12 + 8 unequal charges on the sphere S² with the Gaussian core exp(−3r²)

20 classical particles lie on the unit sphere in ℝ³: 12 of kind A with charge q = 1 and 8 of kind B with charge q = 2. A pair at chord distance r has the energy qq′ times exp(−3r²). Enclose the lowest total energy E₀.

Bounds are rounded outwards (lower ones down, upper ones up). Unless stated otherwise, gaps come from the printed bounds.

With t = x·y = 1 − r²/2, two unit charges have f(t) = exp(6t − 6). The zonal polynomials of S² are P₁ = t, P₂ = (3t² − 1)/2, P₃ = (5t³ − 3t)/2, P₄ = (35t⁴ − 30t² + 3)/8, … By the addition theorem, Σ_ij z_i z_j P_k(t_ij) ≥ 0 for any weights z.

First take z = q. Then any h = Σ c_k P_k ≤ f with c₁, c₂, … ≥ 0 gives E₀ ≥ [784c₀ − 44h(1)]/2, as Σq = 28 and Σq² = 44. That is the Delsarte–Yudin problem for M = 196/11 ≈ 17.818 equal particles. If their low multipoles vanished, a particle's partners would have Σ t^j = M⟨t^j⟩ − 1, with the uniform average ⟨t^j⟩, that is −1, 4.9394, −1, 2.5636, −1, 1.5455, … The best h of degree m touches f at the nodes t of their Gauss or Radau rule, with weights w, and proves 22 Σ w f. The table uses the unrounded t and w.
m | t (w) | f(t) | lower bound
1 | −0.059 (16.82) | 0.001735 | 0.6
2 | −1 (4.15), 0.249 (12.66) | 6.144×10⁻⁶, 0.01105 | 3.07
3 | −0.611 (8.21), 0.466 (8.61) | 6.333×10⁻⁵, 0.04071 | 7.72
4 | −1 (1.78), −0.359 (8.29), 0.556 (6.75) | 6.144×10⁻⁶, 0.0002868, 0.06983 | 10.42
5 | −0.809 (4.2), −0.138 (7.06), 0.608 (5.56) | 1.927×10⁻⁵, 0.001081, 0.09496 | 11.779
6 | −1 (0.72), −0.704 (4.37), −0.074 (6.44), 0.618 (5.29) | 6.144×10⁻⁶, 3.621×10⁻⁵, 0.001591, 0.1008 | 11.970

A single h touches f at the same t for all pairs, whatever their charges. Instead give pairs of the kinds a and b their own h_ab = c_ab + Σ G_k[a, b] P_k ≤ f. If the matrices G_k are positive semidefinite, each multipole term T_k = ½ Σ_ij q_i q_j G_k[a_i, a_j] P_k(t_ij) is nonnegative, and E is a constant plus Σ_pairs qq′(f − h_ab) + Σ T_k. A certificate of degree 4, checked in interval arithmetic, is
h_AA = 0.05775 + 0.1614 P₁ + 0.1736 P₂ + 0.1305 P₃ + 0.0605 P₄
h_AB = 0.05363 + 0.1392 P₁ + 0.1471 P₂ + 0.102 P₃ + 0.0404 P₄
h_BB = 0.0483 + 0.1201 P₁ + 0.1247 P₂ + 0.0803 P₃ + 0.0274 P₄
The G_k pass an exact positivity test, with determinants 7.5×10⁻⁶, 9.5×10⁻⁶, 7.5×10⁻⁵, 2.6×10⁻⁵. The constant is qq′c_ab for each pair, less ½q² Σ_k G_k[a, a] for each particle:
E₀ ≥ 66 × 0.05775 + 192 × 0.05363 + 112 × 0.0483 − 6 × 0.526 − 16 × 0.3525 = 10.72206.

Semidefinite programs give the best certificates. The middle columns are the dual optimum's nearest shell with at least 0.05 partners, as t (partners), and are uncertified.
degree | A around A | A around B | B around B | lower bound | seconds
1 | −0.024 (11) | −0.055 (12) | −0.086 (7) | 0.6 | 0.05
2 | 0.298 (8.78) | 0.255 (8.55) | 0.211 (5.58) | 3.13 | 0.07
4 | 0.637 (5.55) | 0.559 (3.55) | 0.493 (3.77) | 10.74 | 0.1
5 | 0.711 (4.53) | 0.602 (2.64) | 0.53 (3.51) | 12.213 | 0.2
7 | 0.738 (4.45) | 0.618 (1.46) | 0.541 (4.15) | 12.555 | 0.3
12 | 0.743 (4.33) | 0.612 (1.43) | 0.547 (4.08) | 12.594 | 0.4
20 | 0.743 (4.32) | 0.613 (1.42) | 0.547 (4.08) | 12.595 | 0.8

The best of 800 numerical descents (point group Cs) has its nearest pairs in these ranges (up to four in a row).
pairs | t (partners) | energy of all such pairs
A around A | 0.79 to 0.66 (3), 0.38 to 0.21 (1.5), 0.11 to 0.08 (1), −0.14 (0.33) | 4.12219
A around B | 0.69 to 0.57 (3.13), 0.19 to 0.17 (0.5), 0.08 to −0.09 (3.88), −0.22 (0.13) | 5.87532
B around B | 0.56 to 0.51 (2.75), −0.17 to −0.26 (1.5), −0.41 to −0.45 (1), −0.71 to −0.72 (1) | 2.69952
So 12.595 ≤ E₀ ≤ 12.698. Relative to the upper bound, the gap is 5.7% with a single h of degree 6, and with matrices 95% at degree 1, 75% at 2, 15% at 4, 3.8% at 5, 1.1% at 7, 0.82% at 12 and 0.81% at 20.

From unrounded values, the last gap comes from f − h on BB pairs (23%), f − h on AB pairs (18%), T₅ (13%), T₄ (11%) and other terms, each no larger (35% in all). In the degree-20 certificate, the top eigenvectors of G₁, G₂, …, times the charges, weight a B 1.72, 1.67, 1.56, 1.38, 1.04, 0.5, −0.3 times as much as an A, against the charge ratio 2.